Zero-point energy of ⁷⁴Ge⁸⁰Se from local energies

The ¹Σ⁺ state of ⁷⁴Ge⁸⁰Se, not rotating, is modelled in cm⁻¹ on the whole line by

H = −0.8604 d²/dx² + V, V = 47260y² − 600y³ + 1500y⁴, y = 1 − e⁻ˣ < 1.

Here x = 1.4(r − 2.159) for a bond length r in Å, and the reduced mass 38.401 u gives the kinetic coefficient K = 0.8604. V was fitted to CCSD(T)/def2-TZVPP energies from 1.95 to 2.46 Å (rms error 0.9 cm⁻¹ about its unrounded minimum) and made to keep a single well outside that range; the rounded numbers define H.

Enclose the lowest eigenvalue E₀, and test the spectroscopic formulas for ⁷⁴Ge⁸⁰Se against it. All claims are about this model, not about experiment.

Bounds, including any figure marked "at least", are rounded outwards (lower ones down, upper ones up). Slacks and percentages come from the printed numbers.

Expanding, V = 47260(x² − 1.013x³ + 0.6341x⁴ + …). Perturbation theory then gives levels Y₀₀ + ωₑ(v + ½) − ωₑxₑ(v + ½)², with ωₑ = 2√(0.8604·47260) = 403.2989164, ωₑxₑ = 0.8360824 and Dunham's constant Y₀₀ = 0.0115758.

A Morse curve D(y − η)² has levels (2v + 1)√(KD)(1 − η) − K(v + ½)². With D = 47200 and η = 0, V minus that curve is about 60y² − 600y³ + 1500y⁴, which is at least −0.001 (lowest at y = 0.000). So

E₀ ≥ √(0.8604·47200) − 0.8604/4 − 0.001 ≥ 201.30.

For A = d/dx + W(y), H = K A†A + U with U = V − KW² + K(1 − y)dW/dy, so E₀ ≥ min U. A linear W repeats the Morse comparison. A term wy² in W would cancel the −600y³ at w ≈ −1.49, and keeps U bounded below for |w| < √(1500/0.8604) = 41.8. Take

W = −0.50635 + 234.386y − 1.49y²,
U ≈ 201.4451 − 0.002837y − 6.354y² + 0.9638y³ + 1498y⁴.

U has minima 201.4384 at y = −0.046 and 201.4383 at y = 0.046, so E₀ ≥ 201.438. That removes 91% of the Morse bound's slack. It is still 0.014 under the best upper bound below, 201.4519777. In an uncertified grid solution the discarded K⟨A†A⟩ accounts for under 10⁻⁵ cm⁻¹, and the rest is the mean of U above the bound.

From above, take φ = exp(−233.89x − 234.4e⁻ˣ). Integrating by parts, 468.8⟨yⁿ⁺¹⟩ = (1.02 − n)⟨yⁿ⟩ + n⟨yⁿ⁻¹⟩, so ⟨y⟩ = 0.002176, ⟨y²⟩ = 0.002133198625, ⟨y³⟩ = 4.8230×10⁻⁶ and ⟨y⁴⟩ = 1.36306×10⁻⁵. The kinetic energy is 0.8604·233.89/2, and

E₀ ≤ ⟨H⟩ ≈ 100.6194780 + 100.8149670 − 0.0028938 + 0.0204460, at most 201.451998.

The local energy Hφ/φ ≈ 201.454 + 4.034y − 13.27y² − 600y³ + 1500y⁴ has variance σ² = 0.024802. Also V ≥ 47200y² − 1, which puts E₁ above 601.6. Temple's inequality, E₀ ≥ ⟨H⟩ − σ²/(E₁ − ⟨H⟩), then lowers ⟨H⟩ by 0.024802/(601.6 − 201.451998) ≈ 0.0000620, to E₀ ≥ 201.451935.

Now multiply φ by a polynomial F(y). Any positive ψ gives Barta's bound E₀ ≥ min Hψ/ψ, which is the factorization with W = −ψ′/ψ; a linear program chooses F for it. Temple's bound uses the F of lowest energy (Ritz's). Each slack is the distance below 201.4519777, relative to the anharmonic shift |E₀ − ωₑ/2| = 0.197.

degree ≤ | Barta | slack | Temple | slack | Ritz (upper) | time
0 | 197.40 | 2060% | 201.451935 | 0.022% | 201.451998 | 200 ms
2 | 201.27 | 92% | 201.451938 | 0.020% | 201.451997 | 400 ms
4 | 201.440 | 6.1% | 201.4519776 | 5.1×10⁻⁵% | 201.4519777 | 500 ms
6 | 201.451935 | 0.022% | 201.4519776 | 5.1×10⁻⁵% | 201.4519777 | 700 ms
8 | 201.4519765 | 0.00061% | 201.4519776 | 5.1×10⁻⁵% | 201.4519777 | 1.4 s

Barta's certificate for degree ≤ 4 is F = 1 − 0.00364y + 0.005y² + 0.501y³ + 0.19y⁴. Its local energy dips to 201.4409 at y = −0.044 and 201.4411 at y = 0.043, while φ has an rms width of 0.046 in y. Sturm's theorem shows that neither F nor (H − 201.44)(Fφ)/φ has a root with y ≤ 1.

Barta's bound passes Temple's for φ alone at degree 8. For ⁷⁴Ge⁸⁰Se the best enclosure is 201.4519776 ≤ E₀ ≤ 201.4519777 cm⁻¹. Hence ωₑ/2 = 201.649 is too high by at least 0.19, ωₑ/2 − ωₑxₑ/4 = 201.4404 is too low by at least 0.011 and ωₑ/2 − ωₑxₑ/4 + Y₀₀ = 201.4520134 is too high by at least 3.5×10⁻⁵.

Gaps and ratios use the printed bounds unless stated. Intermediate decimals and uncertified values are each rounded from full precision. The final lower bound is the table's at degree 4, and the worked certificates are lower rungs.